Handy–Bessis bounds for the potential 4/r⁶ + 6/r⁵ − 1/r + 6r + r² (three dimensions, ℓ = 1)

A particle in three dimensions has H = ½p² + V(r), with V = 4/r⁶ + 6/r⁵ − 1/r + 6r + r² and ħ = m = 1. Its angular momentum is ℓ = 1. Bound the lowest level of this sector, E₀.

Bounds, including derived ones, are rounded outwards (lower ones down, upper ones up). Widths come from the printed numbers.

The reduced radial function u obeys −0.5u″ + Uu = Eu, with U = 4r⁻⁶ + 6r⁻⁵ + r⁻² − r⁻¹ + 6r + r², and vanishes at the origin faster than any power. The lowest state has no node, so μₜ = ∫rᵗu dr are the moments of a positive measure. For a test function h, (H − E)h = R with
  R = −0.5h″ + (r² + 6r − r⁻¹ + r⁻² + 6r⁻⁵ + 4r⁻⁶ − E)h.
At E = E₀, ∫Ru dr = 0. Taking h = rᵗ for any integer t gives
  μₜ₊₂ + 6μₜ₊₁ − Eμₜ − μₜ₋₁ − 0.5(t + 1)(t − 2)μₜ₋₂ + 6μₜ₋₅ + 4μₜ₋₆ = 0
With μ₀ = 1, in terms of E, μ₁, μ₋₁, μ₂, μ₋₂, μ₃, μ₋₃ and μ₋₄,
  μ₋₆ = −0.375 + 0.25E − 1.5μ₁ − 0.375Eμ₁ + 0.625μ₋₁ + 2μ₂ − 0.25μ₋₂ + 0.375μ₃ + 2.25μ₋₄
  μ₋₇ = (−15 − 6E + 32μ₁ + 9Eμ₁ − 15μ₋₁ + 4Eμ₋₁ − 48μ₂ + 10μ₋₂ − 9μ₃ − 54μ₋₄)/16
  μ₋₅ = 0.25 + 0.25Eμ₁ − 0.25μ₋₁ − 1.5μ₂ − 0.25μ₃ − 1.5μ₋₄
  μ₋₈ = (37 + 18E − 96μ₁ − 27Eμ₁ − 3μ₋₁ − 12Eμ₋₁ + 144μ₂ − 30μ₋₂ + 8Eμ₋₂ + 27μ₃ + 8μ₋₃ + 178μ₋₄)/32

Their Hankel matrix must be positive, also when weighted by r. Where that fails, some h has R > 0, which the integral above forbids at E₀. At E = 13.5,
  h = r³ − 6r² + 12r − 8.7 + 2.1r⁻¹
  h″ = 6r − 12 + 4.2r⁻³
  R = r⁵ − 37.5r³ + 143.3r² − 208.1r + 118.05 − 7.65r⁻¹ − 4.8r⁻² − 32r⁻³ + 48r⁻⁴ − 4.2r⁻⁵ − 22.2r⁻⁶ + 8.4r⁻⁷
R is positive for r > 0, with minimum 0.043 at r ≈ 1.40. As h > 0 too, the local energy E + R/h exceeds E, and E₀ > 13.5 (Barta).
At E = 16,
  h = r⁴ − 10r³ + 39.3r² − 76.4r + 76.67 − 38.14r⁻¹ + 7.5r⁻²
  h″ = 12r² − 60r + 78.6 − 76.28r⁻³ + 45r⁻⁴
  R = r⁶ − 4r⁵ − 36.7r⁴ + 318.4r³ − 1005.53r² + 1624.98r − 1371.66 + 508.17r⁻¹ − 61.19r⁻² + 188.3r⁻³ − 316.2r⁻⁴ + 154.42r⁻⁵ + 77.84r⁻⁶ − 107.56r⁻⁷ + 30r⁻⁸
R is positive for r > 0, with minimum 0.017 at r ≈ 1.16. Here h changes sign at r ≈ 0.882 and 2.31. Kept only where h < 0, so that hR < 0, the test function is a trial state of energy below E, so E₀ < 16.
The table has the best bounds found as more moments are used, each with an exactly checked h. Diagonalization guides the search for E. The interval's width is relative to the first excitation energy in this sector, E₁ − E₀ ≈ 5.51.

moments | matrix size | E₀ | width | seconds
r⁻⁵ to r³ | 5 | ≥ 11.7 | — | 0.03
r⁻⁶ to r⁴ | 6 | ≥ 11.7 | — | 0.04
r⁻⁷ to r⁵ | 7 | ≥ 13.9 | — | 0.06
r⁻⁸ to r⁶ | 8 | [13.9, 15.7] | 0.33 | 0.06
r⁻⁹ to r⁷ | 9 | [14.79, 15.7] | 0.17 | 0.08
r⁻¹¹ to r⁹ | 11 | [14.945, 15.05] | 0.019 | 0.1
r⁻¹³ to r¹¹ | 13 | [14.977, 14.9860] | 0.0016 | 0.2
r⁻¹⁵ to r¹³ | 15 | [14.98308, 14.98369] | 1.1×10⁻⁴ | 0.3
r⁻¹⁷ to r¹⁵ | 17 | [14.983503, 14.983578] | 1.4×10⁻⁵ | 0.4
r⁻²¹ to r¹⁹ | 21 | [14.98353865, 14.98353916] | 9.3×10⁻⁸ | 1

With moments from r⁻¹¹ to r⁹: without the matrix weighted by r, only E₀ ≥ 13.7 is found.

Let E* be the lowest level for ℓ = 2. With test functions h,
  R = −0.5h″ + (r² + 6r − r⁻¹ + 3r⁻² + 6r⁻⁵ + 4r⁻⁶ − E)h
  μₜ₊₂ + 6μₜ₊₁ − Eμₜ − μₜ₋₁ − 0.5(t + 2)(t − 3)μₜ₋₂ + 6μₜ₋₅ + 4μₜ₋₆ = 0
  μ₋₆ = −0.375 + 0.25E − 1.5μ₁ − 0.375Eμ₁ + 1.375μ₋₁ + 2μ₂ − 0.75μ₋₂ + 0.375μ₃ + 2.25μ₋₄
  μ₋₇ = (−15 − 6E + 32μ₁ + 9Eμ₁ − 33μ₋₁ + 4Eμ₋₁ − 48μ₂ + 22μ₋₂ − 9μ₃ − 8μ₋₃ − 54μ₋₄)/16
  μ₋₅ = 0.25 + 0.25Eμ₁ − 0.75μ₋₁ − 1.5μ₂ − 0.25μ₃ − 1.5μ₋₄
At E = 14.5,
  h = r³ − 6r² + 12.4r − 9.84 + 2.7r⁻¹
  h″ = 6r − 12 + 5.4r⁻³
  R = r⁵ − 38.1r³ + 150.56r² − 230.14r + 134.48 + 7.89r⁻¹ − 26.22r⁻² − 26.6r⁻³ + 50.4r⁻⁴ − 9.44r⁻⁵ − 23.16r⁻⁶ + 10.8r⁻⁷
R is positive for r > 0, with minimum 0.069 at r ≈ 1.47. Also h > 0, so E* > 14.5.
At E = 17,
  h = r⁴ − 10r³ + 39.6r² − 78.1r + 80.046 − 40.9r⁻¹ + 8.3r⁻²
  h″ = 12r² − 60r + 79.2 − 81.8r⁻³ + 49.8r⁻⁴
  R = r⁶ − 4r⁵ − 37.4r⁴ + 328.5r³ − 1054.754r² + 1727.476r − 1440.582 + 436.754r⁻¹ + 83.938r⁻² + 107.5r⁻³ − 310.2r⁻⁴ + 167.876r⁻⁵ + 74.784r⁻⁶ − 113.8r⁻⁷ + 33.2r⁻⁸
R is positive for r > 0, with minimum 0.0082 at r ≈ 1.18. Here h changes sign at r ≈ 0.901 and 2.30, so E* < 17.
Moments from r⁻²¹ to r¹⁹ put E* in [15.91685971, 15.91686043], and E* − E₀ in [0.93332055, 0.93332178].